A few dressed operators in place of all of T1 and T2: 8 electrons in 7 orbitals of selenoformaldehyde with the three bonds at C each 24° out of plane

Selenoformaldehyde (CH₂Se, SMILES C=[Se]), with the three bonds at C each 24° out of plane. Its heavy atoms lie in the xy plane. Bond lengths in Å: C–Se 1.74; C–H3 1.08. We keep 8 electrons in 7 atom-centred combinations of RHF/def2-SVP orbitals, and freeze the other 34. They are 1 = sp(C→Se), 2 = sp(Se→C), 3 = sp(C→H3), 4 = s(H3), 5 = p(C), 6 = p(Se), 7 = pz(Se).

H = Σ h_pq E_pq + ½ Σ (pq|rs)(E_pq E_rs − δ_qr E_ps), where E_pq = a_p†a_q + b_p†b_q, and a and b annihilate up and down electrons. Our bounds are for this finite model, defined by these rounded integrals, with h_pq = h_qp, (pq|rs) = (qp|rs) = (rs|pq) and all others zero. Repulsion integrals under 8 were replaced by their mean field. All energies are in millihartree.
h11 = −3517, h22 = −2936, h33 = −3249, h44 = −2525, h55 = −3052, h66 = −2606, h77 = −2570, h12 = −480, h13 = −151, h14 = −92, h15 = −8, h16 = 15, h23 = −53, h24 = −60, h25 = 41, h26 = 21, h27 = 13, h34 = −394, h35 = 39, h36 = 23, h37 = 66, h45 = 40, h46 = −3, h47 = −3, h56 = −55, h57 = −3, h67 = 2
(11|11) = 789, (11|22) = 424, (11|33) = 618, (11|44) = 369, (11|55) = 579, (11|66) = 315, (11|77) = 305, (22|22) = 524, (22|33) = 321, (22|44) = 245, (22|55) = 320, (22|66) = 416, (22|77) = 410, (33|33) = 804, (33|44) = 498, (33|55) = 587, (33|66) = 259, (33|77) = 251, (44|44) = 802, (44|55) = 362, (44|66) = 217, (44|77) = 212, (55|55) = 611, (55|66) = 264, (55|77) = 250, (66|66) = 433, (66|77) = 380, (77|77) = 429
(12|12) = 19, (13|13) = 56, (15|15) = 60, (26|26) = 43, (27|27) = 39, (34|34) = 16, (35|35) = 58, (45|45) = 8, (67|67) = 25
(11|12) = 33, (11|13) = 21, (11|14) = 20, (11|34) = −19, (11|35) = −31, (11|45) = 13, (22|12) = 38, (22|13) = 13, (22|14) = 10, (22|23) = −11, (22|25) = −17, (22|35) = −18, (22|37) = −9, (33|13) = 25, (33|14) = 8, (33|15) = −20, (33|23) = 23, (33|25) = 11, (33|36) = 8, (33|37) = 13, (33|56) = −17, (44|13) = 25, (44|14) = −15, (44|15) = −24, (44|23) = 15, (44|26) = −13, (44|27) = −13, (44|34) = 28, (44|35) = −11, (44|45) = −35, (55|12) = 8, (55|14) = 16, (55|15) = 21, (55|23) = 14, (55|25) = 11, (55|34) = −13, (55|35) = 10, (55|45) = 13, (55|56) = −14, (66|12) = 13, (66|13) = 10, (66|23) = −9, (66|25) = −14, (66|26) = −9, (66|35) = −14, (77|12) = 11, (77|13) = 10, (77|23) = −9, (77|25) = −12, (77|35) = −11
(13|15) = −12, (13|27) = −11, (13|35) = −8, (15|26) = 16, (15|35) = 18, (25|26) = 9

Can we bound the energy E of the lowest singlet to within 1 with a few well-chosen sums of cubic operators? The variational 2-RDM (two-electron reduced density matrix) lower bound, or bootstrap, is a semidefinite program. Its unknowns are the one- and two-body moments (expectation values), and it minimizes ⟨H⟩ under conditions that the true state meets. The moments that it finds, the minimizer, need not be those of any state. They can be taken real, and averaged over spin rotations. We start with the sum rules ⟨N⟩ = 8, ⟨E_pq N⟩ = 8⟨E_pq⟩ and ⟨S²⟩ = 0, and with ⟨O†O⟩ ≥ 0 for every O that removes two electrons (the P condition), adds two (Q) or moves one (G). The three-index conditions T1 and T2 are large, so we impose them only on a few chosen operators, such as eigenvectors of their matrices at the current minimizer. Each can give a separate inequality, or a row of a small matrix, which covers their combinations too. At each step we try further conditions, shortlist them by their results, and from that list keep the cheapest that meets the target, or else the cheapest that gains at least half as much as the best.

For orbital 1, say, α1 = a1†a1, β1 = b1†b1, α1′ = 1 − α1, n1 = E11, m1 = 2 − n1, q1 = n1 − 1, and S1 is its spin. A configuration lists the number of electrons in each orbital. The upper bound comes from a trial state, here the lowest singlet eigenvector, at −14853.16. Its main configurations, with their weights rounded down, are 1111112 24.1%, 1120112 11.3%, 2011112 11.2%, 0211112 7.1%, 1102112 5.9%, 2020112 4.5%. Numbers are computed in floating point unless they are called proved. Proved bounds are rounded outwards. Unproved energies and gains can be off by 1 in their last digit, as we round them so that they add up. Working uses the printed numbers, an expectation value given without working uses the unrounded moments, and a 0 may be a small number rounded.

Step 1. P, Q and G give −14860.23, which leaves a gap of 7.07. We show a few of the moments, rounded, in units of 10⁻⁴. We mostly pick ones that differ a lot from the trial state's, or that a test below depends on.
moment | meaning | trial state | minimizer
S3·S4 | spin correlation of sp(C→H3) and s(H3) | −4251 | −4326
S3·S5 | spin correlation of sp(C→H3) and p(C) | 181 | 264
S3·S6 | spin correlation of sp(C→H3) and p(Se) | −207 | −284
S5·S7 | spin correlation of p(C) and pz(Se) | −2 | −46
E37 | an electron from pz(Se) to sp(C→H3) | −933 | −995
E65 | an electron from p(C) to p(Se) | 8402 | 8279
E27² | a pair from pz(Se) to sp(Se→C) | −198 | −440
Against the trial state, the minimizer changes the terms of H that move no electrons by −10.7. Among the others, it saves most on moving a pair from pz(Se) to sp(Se→C) (−0.9), then an electron from pz(Se) to sp(C→H3) (−0.9), then an electron from sp(C→Se) to sp(C→H3) (−0.6).

Erdahl's T1 condition is ⟨O†O + OO†⟩ ≥ 0 for any sum O of products of three annihilators. The three-body terms cancel. T2 is like T1, but for products of a creator followed by two annihilators.
We count one eigenvector for each spin multiplet, and mark the quartets with a star. T1's lowest eigenvalues are −53, −50, −46, −42, −36, −34, −32, −30, −27, −25, −23. T2's lowest eigenvalues are −87, −80, −78, −74, −70, −68, −65, −61, −57, −56, −55. The lowest eigenvector of T2 begins 0.54 a6†b5a5 − 0.27 a5†b6a6 + 0.18 b5†b6b5 + 0.18 a5†b5a5 + 0.17 b6†b6b5. These terms carry 46% of its weight, and on their own give ⟨O†O + OO†⟩ = 634, so the small terms are what makes it negative.

To find the numbered tests, we scan thousands of simple three-index inequalities at the minimizer, and pick a few that it breaks, favouring short ones with a large estimated gain.

(1) This tests the amplitude for moving an electron from p(C) to p(Se) with the T1 operators u = a3a4a6, v = a3a4a5 and w = a4a6a7, writing (u,v) for ⟨u†v + vu†⟩.
(u,u) = ⟨α3α4α6 + α3′α4′α6′⟩ = ⟨1 − α3 − α4 − α6 + α3α4 + α3α6 + α4α6⟩ = 10000 − 5677 − 4392 − 5003 + 82 + 2792 + 2236 = 38
(v,v) = ⟨α3α4α5 + α3′α4′α5′⟩ = ⟨1 − α3 − α4 − α5 + α3α4 + α3α5 + α4α5⟩ = 10000 − 5677 − 4392 − 5018 + 82 + 2879 + 2149 = 23
(w,w) = ⟨α4α6α7 + α4′α6′α7′⟩ = ⟨α7′ + α4α6 − α4α7′ − α6α7′⟩ = 107 + 2236 − 84 − 81 = 2178
(u,v) = ⟨−a6†a5 + a6†a5α3 + a6†a5α4⟩ = −4140 + 2386 + 1791 = 37
(u,w) = ⟨−a3†a7 + a3†a7α4 + a3†a7α6⟩ = −(−498) + (−495) + (−282) = −279
(v,w) = ⟨−a3†a5†a7a6⟩ = −138
For O = 12u − 9v + w, (O,O) = 144(38) + 81(23) + 2178 − 216(37) + 24(−279) − 18(−138) = −2691, which is impossible. The trial state gives 1395. Mixing in 2691/4086 ≈ 66% of the trial state would repair it, so alone it can close at most that much of the gap.

T2′ extends T2 by letting each of its two squares add its own single annihilators, on any of the same orbitals, to O. Three sets in braces give the orbitals for each of O's three factors. Eigenvectors halfway to the trial state are taken at the mean of its moments and the minimizer's.
A condition's cost is its number of Lagrange multipliers: one for an equation or inequality, and r(r + 1)/2 for each spin block with r rows, which makes 3724 for P, Q and G. Its gain is the rise in the bound when we add it and solve again.
To search for good orbitals for a type of condition, we estimate the gains of many choices, solve with up to three of the most promising, and list the best. Other candidates may just take the orbitals of a numbered test. In all we solve with 13 conditions, and list 11.
condition | cost | gain
(1) alone | 1 | 0.06
9 lowest T1 eigenvectors as separate inequalities | 9 | 0.91
9 lowest T2 eigenvectors as separate inequalities | 9 | 1.24
9 lowest T1 eigenvectors as one matrix | 45 | 1.17
9 lowest T1 eigenvectors halfway to the trial state as one matrix | 45 | 1.61
9 lowest T2 eigenvectors as one matrix | 45 | 1.53
9 lowest T2 eigenvectors halfway to the trial state as one matrix | 45 | 2.00
18 lowest T1 eigenvectors as one matrix | 154 | 1.90
18 lowest T2 eigenvectors as one matrix | 154 | 2.24
T2 on {5,6}†{1,5}{2,6} | 172 | 0.17
T2′ on the commutators [H, a_p] | 231 | 0.00
We keep the 9 lowest T2 eigenvectors as separate inequalities, and the gap falls to 5.83.

Step 2.
moment | meaning | trial state | minimizer
q6 | excess electrons in p(Se) | −57 | 11
S1·S2 | spin correlation of sp(C→Se) and sp(Se→C) | −4117 | −4201
S5·S7 | spin correlation of p(C) and pz(Se) | −2 | −39
E65 | an electron from p(C) to p(Se) | 8402 | 8289
E27² | a pair from pz(Se) to sp(Se→C) | −198 | −423

T1's lowest eigenvalues are −45, −43, −37, −33, −31, −28, −26, −25, −23, −22, −20. T2's lowest eigenvalues are −68, −59, −57, −56, −54, −51, −50, −48, −48, −46, −45*. The lowest eigenvector of T2 begins 0.41 a6†b5a5 − 0.25 a6†b6a6 + 0.19 a6†b5a2 + 0.18 a1†b5a5 + 0.18 b5†b6b5. These terms carry 33% of its weight, and on their own give ⟨O†O + OO†⟩ = 277.

(2) This tests the amplitude for moving two electrons from sp(C→Se) and p(C) to s(H3) and p(Se) with the T1 operators u = a1a2a5, v = a1a2a6 and w = a2a4a6.
(u,u) = ⟨α1α2α5 + α1′α2′α5′⟩ = ⟨1 − α1 − α2 − α5 + α1α2 + α1α5 + α2α5⟩ = 0
(v,v) = ⟨α1α2α6 + α1′α2′α6′⟩ = ⟨1 − α1 − α2 − α6 + α1α2 + α1α6 + α2α6⟩ = 5
(w,w) = ⟨α2α4α6 + α2′α4′α6′⟩ = ⟨1 − α2 − α4 − α6 + α2α4 + α2α6 + α4α6⟩ = 2494
(u,v) = ⟨−a6†a5 + a6†a5α1 + a6†a5α2⟩ = 7
(u,w) = ⟨−a4†a6†a5a1⟩ = −98
(v,w) = ⟨a4†a1 − a4†a1α2 − a4†a1α6⟩ = 28
For O = 19u − 11v + w, (O,O) = 361(0) + 121(5) + 2494 − 418(7) + 38(−98) − 22(28) = −4167, which is impossible. The trial state gives 1493. So alone it can close at most 4167/5660 ≈ 74% of the gap.

We solve with 12 conditions, and list 10.
condition | cost | gain
lowest T1 eigenvector | 1 | 0.27
(2) alone | 1 | 0.04
9 lowest T1 eigenvectors as separate inequalities | 9 | 0.55
9 lowest T2 eigenvectors as separate inequalities | 9 | 0.72
18 lowest T1 eigenvectors as separate inequalities | 18 | 0.64
9 lowest T1 eigenvectors as one matrix | 45 | 0.85
9 lowest T2 eigenvectors as one matrix | 45 | 0.90
9 lowest T2 eigenvectors halfway to the trial state as one matrix | 45 | 1.20
T1 on {2}{1,6}{1,2,4,5,6} | 120 | 0.12
9 lowest T2 eigenvectors in one matrix with those kept | 171 | 1.29
We keep the 9 lowest T2 eigenvectors as separate inequalities, and the gap falls to 5.11.

Step 3.
moment | meaning | trial state | minimizer
q6 | excess electrons in p(Se) | −57 | 17
S1·S2 | spin correlation of sp(C→Se) and sp(Se→C) | −4117 | −4199
S1·S6 | spin correlation of sp(C→Se) and p(Se) | −298 | −343
S5·S7 | spin correlation of p(C) and pz(Se) | −2 | −45
E27² | a pair from pz(Se) to sp(Se→C) | −198 | −419

T1's lowest eigenvalues are −34, −32, −29, −24, −24, −23, −22, −21, −19, −18, −17. T2's lowest eigenvalues are −51, −47, −45, −43, −41, −40, −37, −37, −37*, −35, −35. The lowest eigenvector of T2 begins 0.29 b5†b4b3 + 0.22 a6†b3a3 − 0.22 a6†b4a4 + 0.18 a5†b4a4 − 0.17 a4†a5b3. These terms carry 24% of its weight, and on their own give ⟨O†O + OO†⟩ = 103.

(3) This tests the amplitude for moving an electron from sp(C→Se) to p(Se) with the T2 operators u = b6†a1a2 and v = b5†a2a5.
(u,u) = ⟨α1α2β6′ + α1′α2′β6⟩ = ⟨β6 + α1α2 − α1β6 − α2β6⟩ = 5009 + 32 − 2980 − 2052 = 9
(v,v) = ⟨α2α5β5′ + α2′α5′β5⟩ = ⟨β5 + α2α5 − α2β5 − α5β5⟩ = 5023 + 2328 − 2556 − 1274 = 3521
(u,v) = ⟨a5†b6†b5a1⟩ = 233
For O = 15u − v, (O,O) = 225(9) + 3521 − 30(233) = −1444, which is impossible. The trial state gives 2224.

condition | cost | gain
lowest T2 eigenvector | 1 | 0.22
(3) with any coefficients | 3 | 0.02
9 lowest T1 eigenvectors as separate inequalities | 9 | 0.38
9 lowest T2 eigenvectors as separate inequalities | 9 | 0.56
9 lowest T2 eigenvectors as one matrix | 37 | 0.64
9 lowest T1 eigenvectors as one matrix | 45 | 0.56
9 lowest T1 eigenvectors halfway to the trial state as one matrix | 45 | 0.72
18 lowest T1 eigenvectors as one matrix | 139 | 0.99
9 lowest T2 eigenvectors in one matrix with those kept | 352 | 1.36
We keep the 9 lowest T1 eigenvectors halfway to the trial state as one matrix, and the gap falls to 4.39.

Step 4.
moment | meaning | trial state | minimizer
q6 | excess electrons in p(Se) | −57 | 38
S1·S2 | spin correlation of sp(C→Se) and sp(Se→C) | −4117 | −4182
S1·S6 | spin correlation of sp(C→Se) and p(Se) | −298 | −336
S5·S7 | spin correlation of p(C) and pz(Se) | −2 | −57
E27² | a pair from pz(Se) to sp(Se→C) | −198 | −390
Against the trial state, the minimizer changes the terms of H that move no electrons by −6.7. Among the others, it saves most on moving a pair from pz(Se) to sp(Se→C) (−0.7), then an electron from pz(Se) to sp(C→H3) (−0.5), then a pair from sp(C→H3) to p(C) (−0.3).

T1's lowest eigenvalues are −27, −25, −24, −20, −19, −17, −16, −15, −13, −13, −12*. T2's lowest eigenvalues are −46, −41, −38, −37, −36, −35, −33, −32, −31, −30, −29. The lowest eigenvector of T2 begins 0.55 a6†b5a5 − 0.25 a6†b6a6 + 0.22 b5†b6b5 + 0.17 a5†b6a5 + 0.15 a1†b5a2. These terms carry 46% of its weight, and on their own give ⟨O†O + OO†⟩ = 585.

(4) This tests the amplitude for moving two electrons from sp(Se→C) and p(C) to p(Se) with the T2 operators u = b6†a1a2, v = b5†a1a6 and w = b5†a2a4.
(u,u) = ⟨α1α2β6′ + α1′α2′β6⟩ = ⟨β6 + α1α2 − α1β6 − α2β6⟩ = 5019 + 31 − 2984 − 2056 = 10
(v,v) = ⟨α1β5′α6 + α1′β5α6′⟩ = ⟨β5 − α1β5 + α1α6 − β5α6⟩ = 5016 − 2482 + 2760 − 3752 = 1542
(w,w) = ⟨α2α4β5′ + α2′α4′β5⟩ = ⟨β5 + α2α4 − α2β5 − α4β5⟩ = 5016 + 1992 − 2552 − 2313 = 2143
(u,v) = ⟨−a6†b6†b5a2⟩ = 152
(u,w) = ⟨a4†b6†b5a1⟩ = 71
(v,w) = ⟨a1†a6†a4a2⟩ = −115
For O = 20u − 2v − w, (O,O) = 400(10) + 4(1542) + 2143 − 80(152) − 40(71) + 4(−115) = −3149, which is impossible. The trial state gives 3473.

We solve with 11 conditions, and list 10.
condition | cost | gain
(4) with any coefficients | 6 | 0.03
9 lowest T1 eigenvectors as separate inequalities | 9 | 0.31
9 lowest T2 eigenvectors as separate inequalities | 9 | 0.48
9 lowest T1 eigenvectors as one matrix | 45 | 0.50
9 lowest T2 eigenvectors as one matrix | 45 | 0.67
9 lowest T2 eigenvectors halfway to the trial state as one matrix | 45 | 0.87
18 lowest T1 eigenvectors as one matrix | 126 | 0.80
9 lowest T1 eigenvectors in one matrix with those kept | 171 | 0.82
T2 on {2,5,6}†{1,2}{1,6} | 276 | 0.05
9 lowest T2 eigenvectors in one matrix with those kept | 378 | 1.24
We keep the 9 lowest T2 eigenvectors halfway to the trial state as one matrix, and the gap falls to 3.52.

Step 5.
moment | meaning | trial state | minimizer
m7 | holes in pz(Se) | 125 | 199
q6 | excess electrons in p(Se) | −57 | 16
S5·S7 | spin correlation of p(C) and pz(Se) | −2 | −45
E37 | an electron from pz(Se) to sp(C→H3) | −933 | −968
E27² | a pair from pz(Se) to sp(Se→C) | −198 | −349

T1's lowest eigenvalues are −26, −22, −21, −19, −17, −15, −15, −14, −13, −12, −11*. T2's lowest eigenvalues are −42, −40, −38, −37, −35, −33, −32, −30, −29, −29, −28*. The lowest eigenvector of T2 begins 0.19 a5†b6a2 + 0.18 a3†b4a4 − 0.17 a5†b6a1 − 0.17 b3†b2b1 − 0.16 a6†a6b4. These terms carry 15% of its weight, and on their own give ⟨O†O + OO†⟩ = 484.

condition | cost | gain
9 lowest T1 eigenvectors as separate inequalities | 9 | 0.32
9 lowest T2 eigenvectors as separate inequalities | 9 | 0.43
9 lowest T1 eigenvectors halfway to the trial state as one matrix | 37 | 0.61
9 lowest T1 eigenvectors as one matrix | 45 | 0.46
9 lowest T2 eigenvectors as one matrix | 45 | 0.53
18 lowest T2 eigenvectors as one matrix | 139 | 0.68
9 lowest T1 eigenvectors in one matrix with those kept | 171 | 0.60
9 lowest T2 eigenvectors in one matrix with those kept | 666 | 1.02
We keep the 9 lowest T1 eigenvectors halfway to the trial state as one matrix, and the gap falls to 2.91.

Step 6.
moment | meaning | trial state | minimizer
m7 | holes in pz(Se) | 125 | 204
q6 | excess electrons in p(Se) | −57 | 5
S5·S7 | spin correlation of p(C) and pz(Se) | −2 | −52
E31 | an electron from sp(C→Se) to sp(C→H3) | −55 | −50
E27² | a pair from pz(Se) to sp(Se→C) | −198 | −363

T1's lowest eigenvalues are −19, −17, −15, −14, −13, −12, −11, −10, −8.6*, −8.4, −7.6. T2's lowest eigenvalues are −40, −37, −32, −32, −30, −28, −27, −26, −26, −24, −24. The lowest eigenvector of T2 begins 0.34 a3†b4a4 + 0.28 b4†b4b3 + 0.25 a4†b4a3 + 0.21 b7†b4b3 + 0.17 b7†b7b4. These terms carry 33% of its weight, and on their own give ⟨O†O + OO†⟩ = 801.

We solve with 10 conditions, and list 9.
condition | cost | gain
9 lowest T1 eigenvectors as separate inequalities | 9 | 0.13
9 lowest T2 eigenvectors as separate inequalities | 9 | 0.24
9 lowest T1 eigenvectors as one matrix | 37 | 0.19
9 lowest T1 eigenvectors halfway to the trial state as one matrix | 37 | 0.23
9 lowest T2 eigenvectors as one matrix | 45 | 0.29
18 lowest T2 eigenvectors as one matrix | 139 | 0.39
T2 on {4,7}†{4,7}{4,5,6} | 308 | 0.01
9 lowest T1 eigenvectors in one matrix with those kept | 328 | 0.44
9 lowest T2 eigenvectors in one matrix with those kept | 666 | 0.67
We keep the 18 lowest T2 eigenvectors as one matrix, and the gap falls to 2.52.

We stop here, at our limit of six steps.

These six additions cost 284, and fall short of the target. Leaving out each addition in turn would lose 0.00, 0.05, 1.02, 1.49, 0.67 and 0.39. For comparison, P, Q and G would leave 2.29 with all of T1 at a cost of 6958, or 0.21 with all of T2′ at a cost of 74781.

For the conditions that we kept, the Lagrange multipliers write H as a constant plus terms with nonnegative expectation values (a sum-of-squares certificate, too long to print). Rounding them and the trial state, checking in exact arithmetic and rounding the result outwards proves −14855.69 ≤ E ≤ −14853.16.
Evaluating the certificate in the trial state shows where the remaining gap is, rounded so as to add up: 0.08 in P, 0.36 in Q, 0.87 in G, 0.02 in step 1's addition, 0.13 in step 2's addition, 0.24 in step 3's addition, 0.32 in step 4's addition, 0.20 in step 5's addition and 0.30 in step 6's addition.